Two-electron density-matrix bounds for quartet BeN, (5e, 7o)

The bond length is set to 1.62 Å. H is the Coulomb Hamiltonian of 5 electrons in the 7 natural orbitals of a ⁴A₂ CASSCF/cc-pVDZ solution, with 3 inner orbitals (3 a₁) kept full. This finite model is defined by its integrals in double precision, and its lower bounds say nothing about the continuum.

Orbitals (C2v labels; main atomic weights; outer means beyond the valence shells):
1 (a₁): σ; N 2p 70%, Be 2s 15%
2 (a₁): σ on Be; Be 2s 70%, Be 2p 22%
3 (b₁), 4 (b₂): N 2pπ
5 (a₁): σ*; Be 2p 52%, Be 2s 10%, non-valence 26%
6 (b₁), 7 (b₂): partly outer N pπ

The determinant Φ with occupations |2111000⟩ and unpaired spins up lies at −68.9888 hartree. E is H's lowest quartet eigenvalue, in millihartree (mEh) from there, and −E will be called the correlation energy. How closely does each positivity condition bound E, and what does it forbid?

Energy bounds are rounded outwards (lower ones down, upper ones up). The gaps and percentages that follow come from the printed numbers, and are rounded down where marked ≥.

⟨H⟩ is linear in the one- and two-electron density matrices (the moments), so its minimum under conditions that every state obeys is a lower bound, here certified in interval arithmetic. The minimizing moments are called the optimum. With annihilators a, occupations n = a†a and their total N, ⟨B†B⟩ ≥ 0 for any linear combination B of monomials aa (D), a†a† (Q) or a†a (G). For aaa (T1) or a†aa (T2), the three-electron terms cancel in ⟨B†B + BB†⟩ ≥ 0. With S_z = S = 3/2, the sum rules are ⟨X(N↑ − 4)⟩ = ⟨X(N↓ − 1)⟩ = ⟨XS₊⟩ = 0 for X = 1 or a†a. They fix 6 ↑↑, 4 ↑↓ and 0 ↓↓ electron pairs, and 3, 18 and 15 hole pairs. The 503 distinct moments fill blocks of these sizes.
operators | A₁ | A₂ | B₁ | B₂
D, Q, ΔS_z = 0 | 17 | 8 | 12 | 12
D, Q, ΔS_z = ±1 | 5 | 4 | 6 | 6
G, ΔS_z = 0 | 34 | 16 | 24 | 24
G, ΔS_z = ±1 | 17 | 8 | 12 | 12
T1, ΔS_z = ±1/2 | 39 | 36 | 36 | 36
T1, ΔS_z = ±3/2 | 7 | 12 | 8 | 8
T2, ΔS_z = ±1/2 | 138 | 108 | 122 | 122
T2, ΔS_z = ±3/2 | 39 | 36 | 36 | 36

H couples Φ by V = 148 mEh to a function with occupations |0111200⟩ that lies Δ = 1845 above it, so those two alone reach about Δ/2 − √(V² + Δ²/4) = −12. Full CI (64 ⁴A₂ functions) gives a state Ψ with the leading weights |2111000⟩ 0.976, |0111200⟩ 0.0051, |1101110⟩ 0.0046, |1110101⟩ 0.0046, |2100011⟩ 0.0028, |1111100⟩ 0.0020 and occupations 1.973, 1.001, 0.992, 0.992, 0.024, 0.010, 0.010. Ψ proves E ≤ −42.7608 and is numerically exact, so a lower bound's gap to that is its own slack. Among cheaper upper bounds, CISD (33 functions) gives −42.11 and CISDT (57 functions) gives −42.39, with excitations counted by orbital occupations.

In the ladder, Pauli caps each spin orbital at one electron. An eigenvalue is the least value of a condition's mean square over B with coefficients of norm 1, and the last column has those below −10⁻⁵ of the next two conditions, at each optimum.
conditions | E ≥ | gap | gap over −E | seconds | eigenvalues
D | −901 | 858.2392 | 2007% | 0.2 | Q −1.5, G −4.7
D+Pauli | −564 | 521.2392 | 1219% | 0.2 | Q −0.78, G −1.7
DQ | −149.1 | 106.3392 | 249% | 0.2 | G −0.28, T1 −0.13
DG | −43.784 | 1.0232 | 2.4% | 0.3 | Q −0.00071, T1 −0.0017
DQG | −43.633 | 0.8722 | 2.0% | 0.4 | T1 −0.0012, T2 −0.0015
DQG+T1 | −43.195 | 0.4342 | 1.0% | 0.8 | T2 −0.00033
DQG+T2 | −42.7747 | 0.0139 | 0.033% | 4.3 | –
DQG+T1+T2 | −42.7741 | 0.0133 | 0.031% | 4.6 | –

D alone lets orbital 2 [σ on Be] hold 2.48 electrons, and Pauli closes 39% of the D gap.

The D+Pauli optimum violates Q, for example on orbitals 1 [σ] and 2 [σ on Be]. For B = a†₁↑a†₂↑, B†B = (1−n₁↑)(1−n₂↑) = 1 − n₁↑ − n₂↑ + n₁↑n₂↑ has the rounded mean 0.000 in Ψ, but −0.762 in that optimum. In all, Q closes 80% of the D+Pauli gap. Imposing this inequality alone gives E ≥ −549, or 3.6% of the gain from Q. All of Q on these 2 orbitals gives E ≥ −471, or 22% of that gain.

The DQ optimum violates G, for example on orbitals 2 [σ on Be] and 3 [N 2pπ]. For B = a†₂↑a₃↓, B†B = (1−n₂↑)n₃↓ = n₃↓ − n₂↑n₃↓ has the rounded mean 0.000 in Ψ, but −0.036 in that optimum. In all, G closes 99.2% of the DQ gap. Imposing this inequality alone gains next to nothing. All of G on these 2 orbitals gains next to nothing.

The DG optimum violates Q, for example on orbitals 3, 4 [N 2pπ] and 6, 7 [partly outer N pπ]. Take B₁ = a†₆↑a†₇↑ and B₂ = a†₃↑a†₄↑.
rounded mean of | Ψ | DG
B₁†B₁ = (1−n₆↑)(1−n₇↑) = 1 − n₆↑ − n₇↑ + n₆↑n₇↑ | 0.9848 | 0.9846
B₂†B₂ = (1−n₃↑)(1−n₄↑) = 1 − n₃↑ − n₄↑ + n₃↑n₄↑ | 0.0030 | 0.0030
B₁†B₂ = a₇↑a₆↑a†₃↑a†₄↑ = a†₃↑a†₄↑a₇↑a₆↑ | 0.0531 | 0.0606
In the last column the cross term's size exceeds the Cauchy–Schwarz limit √(0.9846×0.0030) = 0.0543. For B = B₁ − 13B₂, ⟨B†B⟩ = 0.9846 + 169×0.0030 − 26×0.0606 = −0.0840, against 0.1112 in Ψ. In all, Q closes 15% of the DG gap. Imposing this 2×2 block alone gives E ≥ −43.758, or 17% of the gain from Q. All of Q on these 4 orbitals gives E ≥ −43.754, or 20% of that gain.

The DQG optimum violates T1, for example on orbitals 2 [σ on Be], 3, 4 [N 2pπ] and 6, 7 [partly outer N pπ]. Take B₁ = a₄↑a₃↑a₂↑ and B₂ = a₇↑a₆↑a₂↑ (braces are anticommutators).
rounded mean of | Ψ | DQG
{B₁†, B₁} = n₂↑n₃↑n₄↑ + (1−n₂↑)(1−n₃↑)(1−n₄↑) = 1 − n₂↑ − n₃↑ − n₄↑ + n₂↑n₃↑ + n₂↑n₄↑ + n₃↑n₄↑ | 0.9836 | 0.9845
{B₂†, B₂} = n₂↑n₆↑n₇↑ + (1−n₂↑)(1−n₆↑)(1−n₇↑) | 0.0036 | 0.0032
{B₁†, B₂} = [n₂↑ + (1−n₂↑)]a†₃↑a†₄↑a₇↑a₆↑ = a†₃↑a†₄↑a₇↑a₆↑ | 0.0531 | 0.0604
In the last column the cross term's size exceeds the Cauchy–Schwarz limit √(0.9845×0.0032) = 0.0561. For B = B₁ − 14B₂, ⟨B†B + BB†⟩ = 0.9845 + 196×0.0032 − 28×0.0604 = −0.0795, against 0.2024 in Ψ. In all, T1 closes 50% of the DQG gap. Imposing this 2×2 block alone gives E ≥ −43.613, or 4.6% of the gain from T1. All of T1 on these 5 orbitals gives E ≥ −43.498, or 31% of that gain.

The DQG optimum violates T2, for example on orbitals 1 [σ], 2 [σ on Be], 3, 4 [N 2pπ] and 6, 7 [partly outer N pπ]. Take B₁ = a†₆↑a₄↑a₂↑, B₂ = a†₃↑a₇↑a₁↑ and B₃ = a†₃↑a₇↑a₂↑, with {B₁†, B₂} = 0.
rounded mean of | Ψ | DQG
{B₁†, B₁} = n₂↑n₄↑(1−n₆↑) + (1−n₂↑)(1−n₄↑)n₆↑ = n₆↑ + n₂↑n₄↑ − n₂↑n₆↑ − n₄↑n₆↑ | 0.98387 | 0.98464
{B₂†, B₂} = n₁↑(1−n₃↑)n₇↑ + (1−n₁↑)n₃↑(1−n₇↑) | 0.00958 | 0.01063
{B₃†, B₃} = n₂↑(1−n₃↑)n₇↑ + (1−n₂↑)n₃↑(1−n₇↑) | 0.00401 | 0.00372
{B₁†, B₃} = −[n₂↑ + (1−n₂↑)]a†₃↑a†₄↑a₇↑a₆↑ = −a†₃↑a†₄↑a₇↑a₆↑ | −0.05312 | −0.06037
{B₂†, B₃} = [(1−n₃↑)n₇↑ − n₃↑(1−n₇↑)]a†₁↑a₂↑ = −(n₃↑ − n₇↑)a†₁↑a₂↑ | 0.00149 | 0.00190
For B = B₁ − 2B₂ + 14B₃, the last column gives ⟨B†B + BB†⟩ = 0.98464 + 4×0.01063 + 196×0.00372 − 28×0.06037 − 56×0.00190 = −0.04048, against 0.23735 in Ψ. In all, T2 closes 98% of the DQG gap. Imposing this 3×3 block alone gives E ≥ −43.628, or 0.6% of the gain from T2. All of T2 on these 6 orbitals gives E ≥ −43.419, or 25% of that gain.

T2 closes 97% of the DQG+T1 gap. Its eigenvalue −0.00033 at that optimum belongs to B = 0.66 n₅↓a₁↓ + 0.33 a†₅↓a₂↓a₁↓ + 0.32 a†₂↓a₅↓a₁↓ + 0.23 n₅↑a₁↓ + 0.20 n₆↑a₁↓ + …

The optima's moments, here and above, are uncertified. In this selection, n with no arrow counts both spins, and S is an orbital's spin.
rounded mean of | Ψ | DQG+T1+T2 | DQG+T1 | DQG | DQ
n₁ | 1.973 | 1.973 | 1.972 | 1.971 | 1.816
n₂ | 1.001 | 1.001 | 1.001 | 1.000 | 0.994
n₃, n₄ | 0.992 | 0.992 | 0.991 | 0.992 | 0.978
n₅ | 0.024 | 0.024 | 0.025 | 0.025 | 0.089
n₆, n₇ | 0.010 | 0.010 | 0.010 | 0.010 | 0.073
a†₅↑a†₅↓a₁↓a₁↑ | −0.071 | −0.071 | −0.073 | −0.075 | −0.170
a†₆↑a†₆↓a₁↓a₁↑ | −0.014 | −0.014 | −0.014 | −0.016 | −0.021
S₂·S₃ | 0.247 | 0.247 | 0.247 | 0.247 | 0.169
S₃·S₄ | 0.246 | 0.246 | 0.246 | 0.246 | 0.233

So −42.7741 ≤ E ≤ −42.7608. CISD provably holds at least 42.11/43.633 ≥ 96.5% of the correlation energy by DQG, and 42.11/42.7741 ≥ 98.4% by DQG+T1+T2.